Two qubits with ZZ coupling, and one mode with anisotropic coupling

With Pauli matrices X, Y, Z and an untruncated oscillator a, in units of a's quantum,
H = 0.25(Z₁ + Z₂) + 0.25Z₁Z₂ + a†a + [(0.8(X₁ − X₂) + 0.4i(Y₁ − Y₂))a† + h.c.].
Bound the ground energy E from below, by sums of squares and by constraints on the ground state's moments.

Bounds are rounded outwards (lower ones down, upper ones up). Gaps and percentages come from the printed numbers, unless stated otherwise.

H is real and commutes with Z₁Z₂(−1)^(a†a) and the relabelling (2 → 1, 1 → 2, a → −a). A Ritz state with up to 16 quanta gives E ≤ −2.69382, which is S ≈ 2.44 below the uncoupled level at −0.250. Dropping the square A†A with A = 0.8(X₁ − X₂) + 0.4i(Y₁ − Y₂) + a leaves −1.6 + 0.89(Z₁ + Z₂) + 1.28X₁X₂ + 0.32Y₁Y₂ + 0.25Z₁Z₂, so E ≥ −3.4500, a gap of 0.31 S.

Any other squares A†A may be dropped too, if what remains acts on the qubits alone. Letting A combine a, a† and qubit operators of the same symmetry gives −2.8661, closing 77% of that gap. Further terms in A, the best pair first, with the runners-up in brackets:
X₁X₂a and X₁X₂a†: −2.8604, 78% closed (in their place, the pair with Z₁Z₂a would reach about −2.8638 and that with Y₁Y₂a −2.8646).

Pruned and rounded, such a certificate is H = R + Σ Qᵢⱼvᵢ†vⱼ, with Q positive semidefinite and given by its lower triangle:
v = (X₁ − X₂, i(Y₁ − Y₂), X₁Z₂ − Z₁X₂, i(Y₁Z₂ − Z₁Y₂), a, a†),
Q = [0.656; −0.055, 0.257; 0.041, −0.177, 0.124; −0.038, 0.017, −0.012, 0.004; 0.602, 0.203, −0.137, −0.021, 0.81; 0.198, −0.197, 0.137, −0.021, 0, 0.19].
Expanding reproduces H's terms with oscillators, here up to adjoints and relabelling:
X₁a: 0.602 + 0.198 = 0.8
iY₁a: −0.203 − 0.197 = −0.4
a†a: 0.81 + 0.19 = 1
X₁Z₂a: −0.137 + 0.137 = 0
iY₁Z₂a: 0.021 − 0.021 = 0
What remains is R = −2.272 + 0.612X₁X₂ + 0.61(Y₁Y₂ − Z₁Z₂), whose lowest eigenvalue gives E ≥ −2.884. This short version closes 75% of the first gap.

Allowing every A that is linear in the oscillator is the same as minimizing ⟨H⟩ over moments of degree 2 with all ⟨A†A⟩ ≥ 0, and gives −2.7072. An eigenstate also has ⟨[H, O]⟩ = 0, which that optimum violates. Of the most violated cases, these four gain most, with shares from unrounded bounds:
[H, X₁a] = −0.8 + 0.4Z₁ + 0.8X₁X₂ + 0.4iX₁Y₂ − X₁a + 0.5iY₁a + 0.5iY₁Z₂a − 0.8(Z₁a² − Z₁a†a) has the mean 0.093. Imposed alone, it closes 1.0% of what is left.
[H, iY₁Z₂a] = 0.4Z₂ + 0.4iY₁X₂ − 0.8(Y₁Y₂ + Z₁Z₂) + 0.5X₁a + 0.5X₁Z₂a − iY₁Z₂a − 0.8i(Y₁X₂a² − Y₁X₂a†a) − 1.6(Y₁Y₂a² + Y₁Y₂a†a + Z₁Z₂a² + Z₁Z₂a†a) has the mean 0.048. Imposed alone, it closes under 1% of what is left.
[H, iY₁a] = 0.4 − 0.8Z₁ + 0.8iY₁X₂ − 0.4Y₁Y₂ + 0.5X₁a − iY₁a + 0.5X₁Z₂a − 1.6(Z₁a² + Z₁a†a) has the mean 0.11. Imposed alone, it closes under 1% of what is left.
[H, X₁Z₂a] = −0.8Z₂ + 0.4(X₁X₂ + Z₁Z₂) + 0.8iX₁Y₂ + 0.5iY₁a − X₁Z₂a + 0.5iY₁Z₂a − 0.8(X₁X₂a² − X₁X₂a†a + Z₁Z₂a² − Z₁Z₂a†a) + 1.6i(X₁Y₂a² + X₁Y₂a†a) has the mean −0.069. Imposed alone, it closes under 1% of what is left.
A ground state has ⟨O†[H, O]⟩ ≥ 0 as well, since O cannot lower its energy. One case limits the fourth moment:
O = a²: ⟨1.6(X₁a†²a − X₂a†²a) + 0.8i(Y₁a†²a − Y₂a†²a) + 2a†²a²⟩ ≤ 0.

In the table O runs over the products whose commutator fits the degree, and ⟨Oᵢ†[H, Oⱼ]⟩ is a positive matrix.
constraints | moments | lower bound | gap/S | time
degree 2: squares | 19 | −2.7072 | 0.0055 | 10 ms
and [H, O] | 19 | −2.7062 | 0.0051 | 10 ms
and O†[H, O] | 19 | −2.7062 | 0.0051 | 30 ms
degree 4: squares alone | 44 | −2.7072 | 0.0055 | 40 ms
and O†[H, O] for O = a² | 44 | −2.7047 | 0.0045 | 30 ms
and [H, O] | 44 | −2.6992 | 0.0022 | 30 ms
and O†[H, O] | 44 | −2.69415* | 1.4e-4 | 90 ms
*Proved, but the solver was too inaccurate to tell whether these constraints give more.
Squares of degree 4 alone gain nothing, as their quartic terms cannot cancel. The solver's residuals are bounded with the ground state's ‖aᵏψ‖ ≤ 2.4ᵏ, which follows from taking those powers for O. Maximizing ⟨H⟩ under the last row's constraints gives E ≤ −2.683 with no trial state.

With ⟨H⟩ held below the Ritz bound, the sixth row encloses these moments of the equal mixture of ground states:
moment | first row's optimum (uncertified) | proved
⟨Z₁⟩ | −0.153 | [−0.17, −0.14]
⟨Z₁Z₂⟩ | −0.013 | [−0.02, 0.00]
⟨X₁a⟩ | −1.480 | [−1.50, −1.44]
⟨iY₁a⟩ | 0.131 | [0.11, 0.14]
⟨a²⟩ | 2.263 | [2.20, 2.31]
⟨a†a⟩ | 2.317 | [2.21, 2.36]